Density-matrix conditions for a nine-site piece of the triangular lattice in the extended Hubbard model

The sites, with one orbital each, lie on a triangular grid:

 1   2
   3   4   5
     6   7   8
   9

The 14 nearest-neighbour bonds are 1–2–3–4–5, 6–7–8, 1–3, 2–4, 3–6, 4–6, 4–7, 5–7, 5–8 and 6–9. The Hamiltonian is H = −t Σ hᵢⱼ + U Σ nᵢ↑nᵢ↓ + V Σ (nᵢ − 1)(nⱼ − 1), where hᵢⱼ = Σσ (c†ᵢσ cⱼσ + h.c.) hops along a bond. Here t = 1, U = 8 and V = 2 on the bonds, so energies are in units of t.

We bound E₀, the lowest energy of this finite lattice model with seven electrons and any spin, by minimizing ⟨H⟩ under conditions that every two-electron density matrix obeys. The dual solutions are verified in interval arithmetic.

Bounds are rounded outwards (lower ones down, upper ones up, after a tiny safety margin that can shift even round values). Gaps, gains and their percentages come from the printed numbers.

The one-electron levels are −3.562, −2, −1, 0, 0.562, 1 (twice) and 2 (twice), so seven free electrons leave an open shell, with one in the orbital at 0. The best determinant found gives E₀ ≤ −6.722 and a Lanczos vector of spin 1/2 over 10,584 determinants gives E₀ ≤ −8.298, a correlation energy of 1.576.

Averaged over spin rotations and the symmetry (1↔8, 2↔5, 3↔7), the one- and two-electron density matrices have 918 distinct entries, which fix ⟨H⟩ and are tied by ⟨Σnᵢ⟩ = 7 and ⟨c†c(Σnᵢ − 7)⟩ = 0. Condition D asks for ⟨A†A⟩ ≥ 0 for every combination A of products cc, which gives blocks of 45 singlet and 36 triplet pairs. Alone, it lets all 21 electron pairs take the ground state of two electrons with the one-body terms divided by 6, after the products of charges are expanded. That energy is at least −3.0570 for a singlet and −3.0459 for a triplet, so E₀ ≥ 28 + 21×(−3.0570) = −36.1970. This puts 3.99 electrons in one orbital.

Q does the same for c†c†, and G for c†c less a constant, with 81 charge and 81 spin operators. T1 and T2 ask for ⟨A†A + AA†⟩ ≥ 0 with A made of ccc or of c†cc, in which three-electron terms cancel. Here their terms lie on at most two sites or on one of the 24 connected triples. Symmetry splits the blocks further.

conditions | largest block | seconds | E₀ ≥ | gap/correlation energy
DQ | 27 | 0.5 | −22.710 | 914%
DG | 45 | 1 | −9.279 | 62%
DQG | 45 | 1.1 | −9.263 | 61%
DQG + T1 | 64 | 1.9 | −9.039 | 47%
DQG + T2 terms within a bond | 54 | 1.2 | −9.254 | 61%
DQG + T2 terms on any two sites | 123 | 2.1 | −9.122 | 52%
DQG + T1 + T2 | 198 | 7.7 | −8.831 | 34%
DQG at Sᶻ = ½, without the spin average | 89 | 21 | −9.133 | 53%

The optima found violate the missing conditions by these lowest eigenvalues, for A with a unit vector of coefficients over distinct products of spin orbitals.

optimum | Q (singlet, triplet) | G (charge, spin) | T1 (spin ½, 3/2) | T2 (spin ½, 3/2)
D | −2.3, −2.3 | −8.1, −10 | −2.3, −2.1 | −8.9, −9.0
DQ | imposed | −2.0, −1.3 | −0.50, −0.48 | −2.1, −1.3
DG | −0.072, ≥ 0 | imposed | −0.048, −0.016 | −0.055, −0.034
DQG | imposed | imposed | −0.035, −0.016 | −0.044, −0.033
DQG + T1 | imposed | imposed | imposed | −0.029, −0.025

A most violated T2 operator at the DQG optimum has 1%, 62% and 37% of its weight on one, two and three sites. Of the 0.432 that T1 and T2 gain together, T1 alone brings 52% and T2 within bonds 2%. Taking one block out of DQG lowers its unrounded bound by 11.778 for G's charge block, 1.310 for D's singlets, 0.555 for G's spin block, 0.041 for D's triplets and 0.016 for Q's singlets, and by under 0.001 for Q's triplets. Some of the uncertified optimal moments compare with the symmetry-averaged trial state's as follows.

moment | DQ | DQG | all five | trial state
⟨n₁⟩ | 0.576 | 0.772 | 0.766 | 0.766
⟨n₂⟩ | 0.939 | 0.737 | 0.739 | 0.725
⟨n₃⟩ | 0.988 | 0.738 | 0.720 | 0.661
⟨n₄⟩ | 0.992 | 0.864 | 0.860 | 0.898
⟨n₆⟩ | 0.970 | 0.859 | 0.883 | 0.931
⟨n₁↑n₁↓⟩ | 0.000 | 0.021 | 0.026 | 0.032
⟨n₂↑n₂↓⟩ | 0.000 | 0.025 | 0.033 | 0.038
⟨n₃↑n₃↓⟩ | 0.0001 | 0.029 | 0.042 | 0.043
⟨n₄↑n₄↓⟩ | 0.000 | 0.049 | 0.061 | 0.072
⟨n₆↑n₆↓⟩ | 0.000 | 0.068 | 0.086 | 0.096
⟨h₁₂⟩ | 0.320 | 0.952 | 0.930 | 1.003
⟨h₁₃⟩ | 0.137 | 0.838 | 0.853 | 0.906
⟨h₂₃⟩ | −0.048 | 0.934 | 0.928 | 1.036
⟨h₂₄⟩ | 0.040 | 0.538 | 0.568 | 0.475
⟨h₃₄⟩ | 0.014 | 0.615 | 0.612 | 0.618
⟨S₁·S₂⟩ | −0.0002 | −0.243 | −0.223 | −0.250
⟨S₁·S₃⟩ | −0.0002 | −0.177 | −0.160 | −0.142
⟨S₂·S₃⟩ | −0.001 | −0.206 | −0.177 | −0.184
⟨S₂·S₄⟩ | 0.000 | −0.096 | −0.103 | −0.078
natural occupation 3 | 1.000 | 1.596 | 1.577 | 1.634
natural occupation 4 | 0.999 | 0.893 | 0.877 | 0.981
natural occupation 5 | 0.999 | 0.288 | 0.326 | 0.315

As the electron number N varies, the first three rungs give these lower bounds.

N | best determinant | trial spin | E₀ ≤ | DQ | DG | DQG | last gap/correlation energy
3 | 1.106 | 1/2 | 0.501 | −0.151 | 0.406 | 0.420 | 13%
4 | −2.872 | 0 | −3.950 | −6.129 | −4.229 | −4.210 | 24%
5 | −5.822 | 1/2 | −7.102 | −11.911 | −7.495 | −7.480 | 30%
6 | −6.754 | 0 | −8.350 | −17.615 | −8.981 | −8.964 | 38%
7 | −6.722 | 1/2 | −8.298 | −22.710 | −9.279 | −9.263 | 61%
8 | −5.391 | 0 | −6.724 | −26.174 | −8.163 | −8.128 | 105%
9 | −3.430 | 1/2 | −4.189 | −28.001 | −5.312 | −5.221 | 136%